BH₂⁶⁺ as an isosceles triangle with an apex of 75°: a two-sided bound from Temple's inequality, with the next level bounded by Sturmians

An electron moves around these fixed nuclei, with positions (x, y, z) in bohr:
  1: charge 5 at (−0.003, 0, 0)
  2: charge 1 at (0.187, 0.146, 0)
  3: charge 1 at (0.187, −0.146, 0)
E is the ground-state energy. In atomic units, without the constant repulsion between the nuclei, H = −∇²/2 + V, where V is the sum over the nuclei of −(charge)/(distance from the nucleus). Write Δ for ∇².
A variational calculation with many Gaussians gives E ≈ −19.623 (computed). It guides the search, but the proof does not rely on it. The task is to bound E from both sides, without a basis set. Proved bounds are rounded outwards at each step, and the window comes from the printed bounds.

Let E₁ be the next level among states that are even in y and z, as the lowest one is. On these states (H − E)(H − E₁) ≥ 0, as no level lies between. For a trial state with mean ⟨H⟩ < E₁ and variance σ² = ⟨H²⟩ − ⟨H⟩², that gives
  ⟨H⟩ − σ²/(E₁ − ⟨H⟩) ≤ E ≤ ⟨H⟩ (Temple's inequality).
E₁ may be replaced by a proved lower bound that is still above ⟨H⟩, but not by a variational estimate, which is too high. So first bound E₁ from below.

Let T = (k² − ∇²)/2. By the Birman–Schwinger principle, H has as many levels below −k²/2 as −kT⁻¹V has eigenvalues above k. For one nucleus of charge Z, that operator's eigenvalues are Z/n, and its eigenfunctions are the Sturmians of shell n, which are hydrogen-like orbitals that all have the exponent k. Keep the shells n ≤ N on each nucleus, and raise its other eigenvalues to Z/(N + 1). In the inner product ⟨f|T|g⟩, that gives
  −kT⁻¹V ≤ C + F,
where the number C is the sum of Z/(N + 1) over the nuclei, and F is the sum of Z(1/n − 1/(N + 1)) times the projection on each shell that is kept. F has finite rank, so its eigenvalues are those of a small matrix of the Sturmians' overlaps. These are polynomials times exponentials, such as (1 + kR) exp(−kR) for two 1s Sturmians a distance R apart. If C plus F's second largest eigenvalue on these states is at most k, then E₁ ≥ −k²/2. Each step tries one more shell on each group of nuclei, up to N = 3, and keeps the best if it gains enough. Here are the smallest such k, rounded up, as shells are added, where N is listed for the groups of nuclei {1} and {2, 3}:
  N | size of the matrix | C | k | F's two largest eigenvalues | −k²/2, rounded down
  1, 1 | 2 | 3.500 | 3.7 | 3.156, 0.197 | −6.9
One more step, not shown, raises the bound by less than 5% of its distance from the computed E, so it is not kept. At k = 3.7, the condition was verified in interval arithmetic, which proves E₁ ≥ −6.9.

Terms that are alike share a coefficient, and are written as sums:
  Σ is over all the nuclei
  Σ_A is over nucleus 1
  Σ_B is over nuclei 2 and 3
  Σ_K is over the pairs (1, 2) and (1, 3), 0.24 apart
  Σ_L is over the pair (2, 3), 0.29 apart
  Σ_T is over the triple (1, 2, 3)
Inside a sum, a, b and d are the electron's distances from the first, second and third nucleus. So |∇a| = 1 and Δa = 2/a, and c = ∇a·∇b is the cosine of the angle between the directions to the two nuclei. Also r² = x² + y² + z².

Now take ψ = P, with P a combination of Slater-like functions, so that Hψ = VP − ΔP/2. The variance is the mean square of Hψ/ψ − ⟨H⟩, the deviation of the local energy. The tables of regions show where that is large, but do not steer the search. Each round scans a fixed list of functions, with exponents and constants sized from the variational calculation, skipping any that are nearly combinations of those in use. Of the candidates that do not raise ⟨H⟩ too far, it keeps the one that gives the least σ². The others shown are sampled afterwards, favouring a low σ² or ⟨H⟩ but leaving out near-ties with the one kept. These rounds are only computed, and the last state is then treated rigorously.

Using the computed E, draw an exponent at random near 0.9√(−2E), and round it. Start with equal orbitals on all the nuclei, P = Σ(exp(−5.7a)).
Then ⟨H⟩ ≈ −17.5 and σ² ≈ 190. Temple's correction is about 190/11 ≈ 17.

Round 1. The variance comes from these regions:
  region | probability | share of σ² | mean deviation there
  within 0.1 of nucleus 1 | 5% | 18% | −24
  within 0.1 of nucleus 2 or 3 | 8% | 69% | 25
  in between | 82% | 13% | −1
  over 0.5 from every nucleus | 5% | under 0.5% | −0.2
Some of the candidates have these Laplacians:
  f = Σ_K(exp(−5a − 5b)), Δf = Σ_K((−10/a − 10/b + 50 + 50c) exp(−5a − 5b)).
  f = Σ_K(exp(−7.5a − 7.5b)), Δf = Σ_K((−15/a − 15/b + 112.5(1 + c)) exp(−7.5a − 7.5b)).
  f = Σ_K(exp(−4.56a − 1.14b)), Δf = Σ_K((−9.12/a − 2.28/b + 1.2996(17 + 8c)) exp(−4.56a − 1.14b)).
  f = Σ_B(exp(−5.7a)/(0.5 + a)), Δf = Σ_B((−11.4/(a(0.5 + a)) + 32.49/(0.5 + a) − 2/(a(0.5 + a)²) + 11.4/(0.5 + a)² + 2/(0.5 + a)³) exp(−5.7a)).
With the coefficients that minimize σ² for each of the 90 candidates, the results include:
  function | its coefficient | ⟨H⟩ | σ²
  Σ_K(exp(−5a − 5b)) | no gain (meaning under about 1%)
  Σ_K(exp(−7.5a − 7.5b)) | −0.60 | −17.34 | 180
  Σ_K(exp(−4.56a − 1.14b)) | 48 | −19.58 | 4.09
  Σ_B(exp(−5.7a)/(0.5 + a)) | −0.37 | −18.85 | 23.0
Keep Σ_K(exp(−4.56a − 1.14b)). Rounded, P = Σ(exp(−5.7a)) + 50 Σ_K(exp(−4.56a − 1.14b)).
Then ⟨H⟩ ≈ −19.58 and σ² ≈ 4.1. Temple's correction is about 4.1/13 ≈ 0.32.

Round 2. The variance comes from these regions:
  region | probability | share of σ² | mean deviation there
  within 0.1 of nucleus 1 | 8% | 79% | −3
  within 0.1 of nucleus 2 or 3 | 5% | 5% | −0.9
  in between | 82% | 12% | 0.3
  over 0.5 from every nucleus | 5% | 4% | 1.7
Some of the candidates have these Laplacians:
  f = x² exp(−10√(0.2 + r²)), Δf = (2 + 100r²x²/(0.2 + r²) + 10r²x²/((0.2 + r²)√(0.2 + r²)) − 70x²/√(0.2 + r²)) exp(−10√(0.2 + r²)).
  f = Σ_L((a − b) exp(−5.7a) + (b − a) exp(−5.7b)), Δf = Σ_L((2/a − 11.4(a − b)/a − 2/b + 11.4(c − 1) + 32.49(a − b)) exp(−5.7a) + (−2/a + 2/b − 11.4(b − a)/b + 11.4(c − 1) + 32.49(b − a)) exp(−5.7b)).
  f = Σ_K((a − b) exp(−5.7a)), Δf = Σ_K((2/a − 11.4(a − b)/a − 2/b + 11.4(c − 1) + 32.49(a − b)) exp(−5.7a)).
  f = x exp(−10√(0.2 + r²)), Δf = (100r²x/(0.2 + r²) + 10r²x/((0.2 + r²)√(0.2 + r²)) − 50x/√(0.2 + r²)) exp(−10√(0.2 + r²)).
  f = y² exp(−10√(0.05 + r²)), Δf = (2 + 100r²y²/(0.05 + r²) + 10r²y²/((0.05 + r²)√(0.05 + r²)) − 70y²/√(0.05 + r²)) exp(−10√(0.05 + r²)).
  f = Σ_A(exp(−5.7a)/(0.5 + a)), Δf = Σ_A((−11.4/(a(0.5 + a)) + 32.49/(0.5 + a) − 2/(a(0.5 + a)²) + 11.4/(0.5 + a)² + 2/(0.5 + a)³) exp(−5.7a)).
  f = Σ_A(a exp(−5.7a)), Δf = Σ_A((2/a − 22.8 + 32.49a) exp(−5.7a)).
With the coefficients that minimize σ² for each of the 89 candidates, the results include:
  function | its coefficient | ⟨H⟩ | σ²
  x² exp(−10√(0.2 + r²)) | no gain
  Σ_L((a − b) exp(−5.7a) + (b − a) exp(−5.7b)) | 3.8 | −19.579 | 3.50
  Σ_K((a − b) exp(−5.7a)) | −5.1 | −19.590 | 0.682
  x exp(−10√(0.2 + r²)) | no gain
  y² exp(−10√(0.05 + r²)) | −240 | −19.582 | 3.89
  Σ_A(exp(−5.7a)/(0.5 + a)) | 2.6 | −19.607 | 0.476
  Σ_A(a exp(−5.7a)) | −16 | −19.614 | 0.681
Keep Σ_A(exp(−5.7a)/(0.5 + a)). Rounded, P = Σ(exp(−5.7a)) + 16 Σ_K(exp(−4.56a − 1.14b)) + 2.6 Σ_A(exp(−5.7a)/(0.5 + a)).
Then ⟨H⟩ ≈ −19.607 and σ² ≈ 0.48. Temple's correction is about 0.48/13 ≈ 0.037.

Round 3. The variance comes from these regions:
  region | probability | share of σ² | mean deviation there
  within 0.1 of nucleus 1 | 9% | 26% | −0.3
  within 0.1 of nucleus 2 or 3 | 5% | 2% | −0.29
  in between | 81% | 52% | within ±0.05
  over 0.5 from every nucleus | 5% | 20% | 1.4
Some of the candidates have these Laplacians:
  f = r² exp(−5.7√(0.05 + r²)), Δf = (6 + 32.49r⁴/(0.05 + r²) + 5.7r⁴/((0.05 + r²)√(0.05 + r²)) − 39.9r²/√(0.05 + r²)) exp(−5.7√(0.05 + r²)).
  f = Σ_L(b exp(−5.7a) + a exp(−5.7b)), Δf = Σ_L((2/b − 11.4b/a + 32.49b − 11.4c) exp(−5.7a) + (2/a − 11.4a/b + 32.49a − 11.4c) exp(−5.7b)).
  f = Σ_A(exp(−10a)), Δf = Σ_A((100 − 20/a) exp(−10a)).
  f = z² exp(−5.7√(0.2 + r²))/(0.2 + r²), Δf = (2/(0.2 + r²) − 39.9z²/((0.2 + r²)√(0.2 + r²)) − 14z²/(0.2 + r²)² + 32.49r²z²/(0.2 + r²)² + 28.5r²z²/((0.2 + r²)²√(0.2 + r²)) + 8r²z²/(0.2 + r²)³) exp(−5.7√(0.2 + r²)).
With the coefficients that minimize σ² for each of the 88 candidates, the results include:
  function | its coefficient | ⟨H⟩ | σ²
  Σ_T((a + b + d) exp(−1.9a − 1.9b − 1.9d)) | −1.4 | −19.616 | 0.386
  r² exp(−5.7√(0.05 + r²)) | −12 | −19.621 | 0.220
  Σ_L(b exp(−5.7a) + a exp(−5.7b)) | −1.1 | −19.615 | 0.367
  Σ_A(exp(−10a)) | −5.8 | −19.613 | 0.262
  z² exp(−5.7√(0.2 + r²))/(0.2 + r²) | −9.5 | −19.611 | 0.401
Keep r² exp(−5.7√(0.05 + r²)). Rounded, P = Σ(exp(−5.7a)) + 16 Σ_K(exp(−4.56a − 1.14b)) + 2.4 Σ_A(exp(−5.7a)/(0.5 + a)) − 12r² exp(−5.7√(0.05 + r²)).
Then ⟨H⟩ ≈ −19.621 and σ² ≈ 0.23. Temple's correction is about 0.23/13 ≈ 0.018.
One more round finds a smaller σ², but it is below the search's preset floor on σ², so that state is not kept, and the search stops.

For the last state kept, integration with interval arithmetic on boxes, with separate bounds at the nuclei and far away, gives −19.6226 ≤ ⟨H⟩ ≤ −19.6196 and σ² ≤ 0.228. Temple's correction is at most 0.228/12.7 ≤ 0.0180, which proves −19.6406 ≤ E ≤ −19.6196, a window of 0.021.